A strict-correlation bound on the ground state of three electrons hopping on 11 sites in a row

A finite lattice model has three spin-polarized electrons, at most one per site. The sites are at A 0, B 1, C 2, D 3, E 4, F 5, G 6, H 7, J 8, K 9, L 10. The Coulomb pair energy 100/r is rounded to w = 100, 50, 33, 25, 20, 17, 14, 13, 11, 10 at distances r = 1, 2, 3, 4, 5, 6, 7, 8, 9, 10. A uniform field, adding 20 per unit of the first coordinate, gives the rounded site energies v = A 0, B 20, C 40, D 60, E 80, F 100, G 120, H 140, J 160, K 180, L 200. With n_i counting the particles on site i, the Hamiltonian is Ĥ = T + Σ v_i n_i + W, where W is the total repulsion and T hops with amplitude −t = −50 along the bonds AB, BC, CD, DE, EF, FG, GH, HJ, JK, KL. E₀ is its lowest eigenvalue.

Bounds are rounded outwards (lower ones down, upper ones up). Gaps come from the printed numbers.

The pair energies are
    B   C   D   E   F   G   H   J   K   L
A 100  50  33  25  20  17  14  13  11  10
B     100  50  33  25  20  17  14  13  11
C         100  50  33  25  20  17  14  13
D             100  50  33  25  20  17  14
E                 100  50  33  25  20  17
F                     100  50  33  25  20
G                         100  50  33  25
H                             100  50  33
J                                 100  50
K                                     100

Upper bounds. Without hopping, the best configuration (list of occupied sites) is ACF, with repulsion 50 + 20 + 33 = 103 and site energy 140, so E₀ ≤ 243. A trial vector from diagonalizing 165 states gives E₀ ≤ 68.76, with ⟨n⟩ = A 0.71, B 0.32, C 0.37, D 0.42, E 0.21, F 0.24, G 0.33, H 0.25, J 0.11, K 0.03, L 0.004 (rounding makes them total 2.99). Gaps are relative to the 174.24 that hopping gains.

Lower bounds. For any potential u, Ĥ = (T + Σ (v_i + u_i) n_i) + (W − Σ u_i n_i). The first part describes free fermions, and is at least the sum of its lowest filled levels, which are rounded down here. The second is classical, and is at least its minimum over the 165 configurations.
1. Take u = 0. The filled levels sum to −57.87 − 13.49 + 21.27 = −50.09. The classical minimum is 50, at AFL. So E₀ ≥ −0.09 (gap 40%).
2. Take u = −v, which leaves bare hopping. The filled levels sum to −96.60 − 86.61 − 70.72 = −253.93. The classical minimum is 103 + 140 = 243, at ACF. So E₀ ≥ −10.93 (gap 46%).
3. Take the mean field of the trial occupations, Σ_{j≠i} w_ij ⟨n_j⟩, rounded and shifted: u = (30, 100, 89, 74, 86, 71, 53, 43, 31, 14, 0). The filled levels sum to 3.08 + 57.41 + 87.43 = 147.92. The classical minimum is 83 − 229 = −146, at BEH. So E₀ ≥ 1.92 (gap 38%).
4. Maximize over u, which is Kohn–Sham theory with the strictly correlated functional, and round: u = (79, 99, 84, 75, 66, 44, 33, 22, 11, 5, 0). The filled levels sum to 29.09 + 55.35 + 75.09 = 159.53. The classical minimum is 125 − 229 = −104, at ACE (tied with 10 others). So E₀ ≥ 55.53 (gap 7.6%).

Before u is rounded, mixtures of the free ground states and of the classical minima share one density, A 0.63, B 0.37, C 0.36, D 0.39, E 0.26, F 0.29, G 0.31, H 0.23, J 0.11, K 0.03, L 0.01 (uncertified; rounding makes them total 2.99). The determinant of the filled levels is itself a trial state, with energy at most 72.5. The gap of 13.23 has two sources: the trial vector lies 2.58 above step 4's sum of levels and 10.65 above its classical minimum. Eight of the vector's likeliest configurations are
configuration | repulsion W | Σu | W − Σu above its minimum | probability
ADG | 33 + 17 + 33 = 83 | 187 | 0 | 0.094
ACG | 50 + 17 + 25 = 92 | 196 | 0 | 0.090
ACF | 50 + 20 + 33 = 103 | 207 | 0 | 0.079
ADH | 33 + 14 + 25 = 72 | 176 | 0 | 0.070
ADF | 33 + 20 + 50 = 103 | 198 | 9 | 0.060
ACH | 50 + 14 + 20 = 84 | 185 | 3 | 0.056
BDG | 50 + 20 + 33 = 103 | 207 | 0 | 0.046
BDH | 50 + 17 + 25 = 92 | 196 | 0 | 0.036

Changing the hopping, with u optimized anew and each gap relative to that hopping's gain:
t | E₀ ≥, with u = 0 | E₀ ≥, best u | E₀ ≤ | gap
2 | 109.8 | 240.622 | 241.029 | 21%
5 | 108.7 | 233.23 | 235.06 | 23%
20 | 90.0 | 181.51 | 188.73 | 13%
50 | −0.1 | 55.53 | 68.76 | 7.6%
200 | −693.2 | −666.11 | −651.24 | 1.7%